Cluster expansion of a lattice gas on the cubic lattice of linked octahedra: how to share the energy among clusters

The infinite cubic lattice of linked octahedra consists of the integer points (x, y, z) with exactly two coordinates divisible by 3, with metric R² = x² + y² + z². Each site has an occupation n = 0 or 1, and H = Σ V nᵢnⱼ + Σ W nᵢnⱼnₖ − Σ μ nᵢ, counting each pair once, with couplings labelled by symmetry class. W acts on every image of the equilateral triangle (1,0,0), (0,1,0), (0,0,1) (4/3 per site).

class | R² | example | pairs per site
1 | 1 | (1,0,0) to (2,0,0) | 1/2
2 | 2 | (1,0,0) to (0,1,0) | 2
3 | 4 | (−1,0,0) to (1,0,0) | 1/2

Bound the ground-state energy per site, E₀, for (V₁, V₂, V₃, W, μ) = (10, 2, 3, 3, 8), (4, −1, 1, 2, 1) and (5, 2, 1, −1, 5).

With spatial averages θ = ⟨n⟩, P = ⟨nᵢnⱼ⟩ and T = ⟨nᵢnⱼnₖ⟩, the energy per site is E = (1/2)V₁P₁ + 2V₂P₂ + (1/2)V₃P₃ + (4/3)WT − μθ. If a cluster's energy ε averages to E over its symmetry images, then E₀ ≥ min ε. Equal shares divide each coefficient by the number of such terms in the cluster. Optimized shares, from a linear program, move weight between terms that are congruent under the lattice's symmetries. Consistent marginals also allow differences of congruent products that are not in H, which average to zero too. Every bound is checked exactly on all states. The clusters need not be nested, and a site's letter also stands for its value.

sites | cluster | terms in θ, P₁, P₂, P₃, T | states up to symmetry
5 | a (0,−1,0), b (1,0,0), c (2,0,0), d (0,1,0), e (0,0,1) | 5, 1, 5, 1, 2 | 24
10 | a (0,0,−1), b (3,0,−1), c (0,−1,0), d (3,−1,0), e (1,0,0), f (2,0,0), g (0,1,0), k (3,1,0), l (0,0,1), m (3,0,1) | 10, 1, 16, 4, 8 | 123
12 | a (0,0,−1), b (3,0,−1), c (0,−1,0), d (3,−1,0), e (−1,0,0), f (1,0,0), g (2,0,0), k (4,0,0), l (0,1,0), m (3,1,0), o (0,0,1), p (3,0,1) | 12, 1, 24, 6, 16 | 466

The 5-site cluster can be checked by hand. The table below lists its states up to symmetry, with their sums of the terms in θ, P₁, P₂, P₃, T, and their energies.
For (10, 2, 3, 3, 8), equal shares for (θ, P₁, P₂, P₃, T) are (−8/5, 5, 4/5, 3/2, 2), which gives ε₁ ≥ −4. Adding (7/15)e + (13/60)c − (41/60)b + (7/30)(ae + de) − (7/15)be, which averages to 0, gives ε₁′ ≥ −37/12.
For (4, −1, 1, 2, 1), equal shares are (−1/5, 2, −2/5, 1/2, 4/3), which gives ε₂ ≥ −11/10. Adding (1/2)e − (2/5)c − (1/10)b + (1/10)(ae + de) − (2/5)be + (1/10)(ab + bd), which averages to 0, gives ε₂′ ≥ −4/5.
For (5, 2, 1, −1, 5), equal shares are (−1, 5/2, 4/5, 1/2, −2/3), which gives ε₃ ≥ −5/2. Adding −(1/30)e + (1/6)(a + d) + (5/12)c − (43/60)b − (1/10)(ae + de) + (1/5)be, which averages to 0, gives ε₃′ ≥ −7/4.

abcde | sums of its terms | 10ε₁ | 60ε₁′ | 30ε₂ | 30ε₂′ | 30ε₃ | 60ε₃′
00000 | 0, 0, 0, 0, 0 | 0 | 0 | 0 | 0 | 0 | 0
00001 | 1, 0, 0, 0, 0 | −16 | −68 | −6 | 9 | −30 | −62
00010 | 1, 0, 0, 0, 0 | −16 | −96 | −6 | −6 | −30 | −50
00011 | 2, 0, 1, 0, 0 | −24 | −102 | −24 | −6 | −36 | −70
00100 | 1, 0, 0, 0, 0 | −16 | −83 | −6 | −18 | −30 | −35
00101 | 2, 0, 0, 0, 0 | −32 | −151 | −12 | −9 | −60 | −97
00110 | 2, 0, 0, 0, 0 | −32 | −179 | −12 | −24 | −60 | −85
00111 | 3, 0, 1, 0, 0 | −40 | −185 | −30 | −24 | −66 | −105
01000 | 1, 0, 0, 0, 0 | −16 | −137 | −6 | −9 | −30 | −103
01001 | 2, 0, 1, 0, 0 | −24 | −185 | −24 | −24 | −36 | −105
01010 | 2, 0, 1, 0, 0 | −24 | −185 | −24 | −24 | −36 | −105
01011 | 3, 0, 3, 0, 1 | −4 | −51 | −14 | −8 | −38 | −105
01100 | 2, 1, 0, 0, 0 | 18 | 80 | 48 | 33 | 15 | 12
01101 | 3, 1, 1, 0, 0 | 10 | 32 | 30 | 18 | 9 | 10
01110 | 3, 1, 1, 0, 0 | 10 | 32 | 30 | 18 | 9 | 10
01111 | 4, 1, 3, 0, 1 | 30 | 166 | 40 | 34 | 7 | 10
10010 | 2, 0, 0, 1, 0 | −17 | −102 | 3 | 3 | −45 | −70
10011 | 3, 0, 2, 1, 0 | −17 | −46 | −27 | −6 | −27 | −48
10110 | 3, 0, 0, 1, 0 | −33 | −185 | −3 | −15 | −75 | −105
10111 | 4, 0, 2, 1, 0 | −33 | −129 | −33 | −24 | −57 | −83
11010 | 3, 0, 2, 1, 0 | −17 | −143 | −27 | −24 | −27 | −77
11011 | 4, 0, 5, 1, 2 | 31 | 173 | 11 | 23 | −25 | −75
11110 | 4, 1, 2, 1, 0 | 17 | 74 | 27 | 18 | 18 | 38
11111 | 5, 1, 5, 1, 2 | 65 | 390 | 65 | 65 | 20 | 40

For (10, 2, 3, 3, 8), take particles only at (0,0,−1), (0,−1,0), (2,0,0), (0,2,0), (0,0,1), (1,0,3), with periods (3,3,0), (3,0,3), (0,3,3) (12-site cell, space group I4cm). Its moments (θ, P₁, P₂, P₃, T) are (1/2, 0, 1/6, 1/3, 0), so E₀ ≤ −17/6. The table gives a lowest state of each cluster under equal shares, and its lower bounds. Gaps, in brackets, are relative to the ordering energy (a uniformly random configuration’s energy minus this one’s), −7/8 + 17/6 = 47/24. An entry “same” repeats the bound to its left.

sites | lowest state | equal | optimized | marginals
5 | 00111 | −4 (60%) | −37/12 (13%) | same
10 | 0011001111 | −61/20 (11%) | −23/8 (2.1%) | −17/6
12 | 011111001101 | −3 (8.5%) | −17/6 | same

So E₀ = −17/6. On 5 sites equal shares pick 00111, which, averaged over the cluster's symmetries, gives ⟨b⟩ = 0 but ⟨e⟩ = 1, although these are congruent. On 10 sites optimized shares still allow 0000011011 (1/2) and 0011011110 (1/2), which give ⟨ael⟩ = 1/8 but ⟨acg⟩ = 1/16.

For (4, −1, 1, 2, 1), take particles only at (0,0,−1), (0,−1,0), (2,0,0), (4,0,0), (0,1,0), (3,1,0), (1,3,0), (0,0,1), (0,3,1), (3,0,2), (2,0,3), (0,2,3), with periods (3,3,3), (3,−3,3), (−3,3,3) (24-site cell, space group Im-3). Its moments are (1/2, 0, 1/4, 1/2, 0), so E₀ ≤ −3/4. Gaps, in brackets, are relative to the ordering energy, −1/24 + 3/4 = 17/24.

sites | lowest state | equal | optimized | marginals
5 | 10111 | −11/10 (49%) | −4/5 (7.1%) | same
10 | 1111001111 | −13/10 (78%) | −31/40 (3.5%) | −3/4
12 | 011111001101 | −1 (35%) | −3/4 | same

So E₀ = −3/4. On 5 sites equal shares pick 10111, which gives ⟨be⟩ = 0 but ⟨ae⟩ = 1.

For (5, 2, 1, −1, 5), take particles only where x + y + z ≡ 1 mod 3 (6-site cell, space group R3m). Its moments are (1/2, 0, 1/4, 0, 1/8), so E₀ ≤ −5/3. Gaps, in brackets, are relative to the ordering energy, −11/12 + 5/3 = 3/4.

sites | lowest state | equal | optimized | marginals
5 | 10110 | −5/2 (111%) | −7/4 (11%) | same
10 | 0011011101 | −11/6 (22%) | −41/24 (5.6%) | −161/96 (1.4%)
12 | 000111011111 | −11/6 (22%) | −5/3 | same

So E₀ = −5/3. On 5 sites equal shares pick 10110, which gives ⟨c⟩ = 1 but ⟨e⟩ = 0.

The linear programs for the two largest clusters took 0.06 s on 10 sites and 0.2 s on 12 sites.